A moment hierarchy for spins 3/2 on a rectified hexagonal prism

All 18 sites have spin s = 3/2. H = Σ J Sᵢ·Sⱼ over 36 bonds:
J = 1 on the path 1–2–…–18, 1–3, 1–9, 1–10, 2–11, 2–14, 3–5, 4–8, 4–9, 5–7, 6–15, 6–16, 7–18, 8–18, 10–12, 11–14, 12–17, 13–15, 13–17, 16–18
It has 6.9×10¹⁰ states and 24 site symmetries. Enclose its ground-state energy E₀.

Bounds are rounded outwards (lower ones down, upper ones up). Gaps and percentages come from the printed bounds.

Luttinger–Tisza. The matrix J has det(x − J) = x(x + 2)⁷(x + 1)²(x − 1)⁴(x − 2)(x − 3)²(x − 4). Its lowest eigenvalue is −2 (7-fold), so J + μ ⪰ 0 for μ = 2. Then H + ½Σ μSᵢ² is a sum of squares, and E₀ ≥ −½Σ μ s(s+1) = −½(18×2×3.75) ≥ −67.500. With s² instead, unentangled states have ⟨H⟩ ≥ −40.500.

Or split H into solvable pieces and their symmetry images, and add up the minima. S(A) sums the spins on the sites A:
  0.5 S(1,2,3)² ≥ 0.5×(1/2)×(3/2) = 0.375 [12 images]
Subtract the squares' s(s+1) terms, 18×3.75 = 67.5. So E₀ ≥ 12×0.375 − 67.5 = −63. Luttinger–Tisza's optimum would make 0.5 S(1,2,3)² ≈ 0.00, below its minimum.

From above, couple spins of sizes a and b to c (a ⊗ b → c), step by step. In a coupled state Sᵢ acts as gᵢS(A) (projection theorem), with g = 1 at first. Joining A to B adds the energy K times the product S(A)·S(B), where K = Σ J gᵢgⱼ over the bonds between them:
  Align S(1,4) to 3: g = 1/2.
  Align S(2,10) to 3: g = 1/2.
  Align S(3,9) to 3: g = 1/2.
  Align S(5,8,15,17) to 6: g = 1/4.
  Align S(6,18) to 3: g = 1/2.
  Align S(7,16) to 3: g = 1/2.
  Align S(11,13) to 3: g = 1/2.
  Align S(12,14) to 3: g = 1/2.
  S(6,18) with S(7,16), 3 ⊗ 3 → 3: product (12 − 12 − 12)/2 = −6, K = 4×1×(1/2)×(1/2) = 1, energy −6; g scales by 1/2 and 1/2.
  S(1,4) with S(3,9), 3 ⊗ 3 → 3: product (12 − 12 − 12)/2 = −6, K = 4×1×(1/2)×(1/2) = 1, energy −6; g scales by 1/2 and 1/2.
  S(11,13) with S(12,14), 3 ⊗ 3 → 3: product (12 − 12 − 12)/2 = −6, K = 4×1×(1/2)×(1/2) = 1, energy −6; g scales by 1/2 and 1/2.
  S(1,3,4,9) with S(11,12,13,14), 3 ⊗ 3 → 6: product (42 − 12 − 12)/2 = 9, K = 0, energy 0; g scales by 1/2 and 1/2.
  S(1,3,4,9,11,12,13,14) with S(2,10), 6 ⊗ 3 → 3: product (12 − 42 − 12)/2 = −21, K = 8×1×(1/8)×(1/2) = 0.5, energy −10.5; g scales by (42 − 21)/12 = 7/4 and −3/4.
  S(5,8,15,17) with S(6,7,16,18), 6 ⊗ 3 → 3: product (12 − 42 − 12)/2 = −21, K = 8×1×(1/4)×(1/4) = 0.5, energy −10.5; g scales by (42 − 21)/12 = 7/4 and −3/4.
  S(1,2,3,4,9…14) with S(5,6,7,8,15,16,17,18), 3 ⊗ 3 → 0: product (0 − 12 − 12)/2 = −12, K = 8×1×(7/32)×(7/16) = 49/64, energy −9.1875.
So E₀ ≤ −3×6 − 2×10.5 − 9.1875 = −48.1875, with S = 0.

Matrix-product states of spin 0 keeping 10, 30, 100 and 300 multiplets (33 s) certify E₀ ≤ −49.312, −51.092, −51.778 and −51.934. From below, minimize ⟨H⟩ over moments that obey ⟨O†O⟩ ≥ 0 for O in a growing span of operators, and two commutator conditions that any ground state meets. Quadratics are Sᵢ·Sⱼ, Sᵢ×Sⱼ and the symmetric traceless tensors SᵢᵃSⱼᵇ (also with i = j). Gaps are relative to the best trial energy, −51.934:
  the identity and the 18 spins, which is Luttinger–Tisza with the best μ (13 moments, <0.1 s): E₀ ≥ −67.500, gap 30%
  + quadratics on the 36 bonds (148 moments, 0.1 s): E₀ ≥ −56.927, gap 9.6%
  + quadratics on 96 pairs within distance 2 (500 moments, 0.5 s): E₀ ≥ −56.684, gap 9.1%
  + quadratics on all 153 pairs (590 moments, 1 s): E₀ ≥ −56.350, gap 8.5%
  + ⟨[H, Sᵢ·Sⱼ×Sₖ]⟩ = 0 (590 moments, 1 s): E₀ ≥ −56.292, gap 8.4%
  + ⟨[O†, [H, O]]⟩ ≥ 0 (590 moments, 4 s): E₀ ≥ −55.370, gap 6.6%
  + Sᵢ(Sⱼ·Sₖ) and Sᵢ·Sⱼ×Sₖ on connected sites (2941 moments, 23 s): E₀ ≥ −54.052, gap 4.1%
So −3.0029 ≤ E₀/18 ≤ −2.8852. Entanglement gains at least −40.5 + 51.934 = 11.434, and the enclosure's width, 2.118, is 19% of that.

The quadratics gain 11.15 in reaching −56.350. That bound falls to −57.564 (11% of the gain lost) without Sᵢ·Sⱼ, falls to −65.631 (83% of the gain lost) without Sᵢ×Sⱼ and falls to −56.470 (1% of the gain lost) without the tensors.

Uncertified mean ⟨Sᵢ·Sⱼ⟩ in the last relaxation (trial state in brackets), for 123 of the 153 pairs:
  distance 1: −1.52 (−1.45) on 24 pairs like 1–2, −1.47 (−1.42) on 12 pairs like 2–3
  distance 2: 0.79 (1.55) on 6 pairs like 1–4, 0.36 (−0.48) on 24 pairs like 1–5, 0.71 (1.45) on 12 pairs like 2–5, 0.13 (1.41) on 12 pairs like 2–9, 1.03 (−0.38) on 6 pairs like 2–10
  distance 3: −0.05 (−0.46) on 24 pairs like 1–6
  distance 4: 0.11 (0.87) on 3 pairs like 1–16
The pieces' gap of 21% arises as the trial state's unrounded correlations give 0.5 S(1,2,3)² ≈ 1.30 against 0.375.

With ⟨H⟩ at most the trial energy, quadratics and commutators certify that in any ground state ⟨Sᵢ·Sⱼ⟩, averaged over the 12 pairs like 2–3, is in [−2.3, −0.38], out of [−3.75, 2.25]. Likewise S(S+1) ≤ 22.3, so the total spin is at most 4.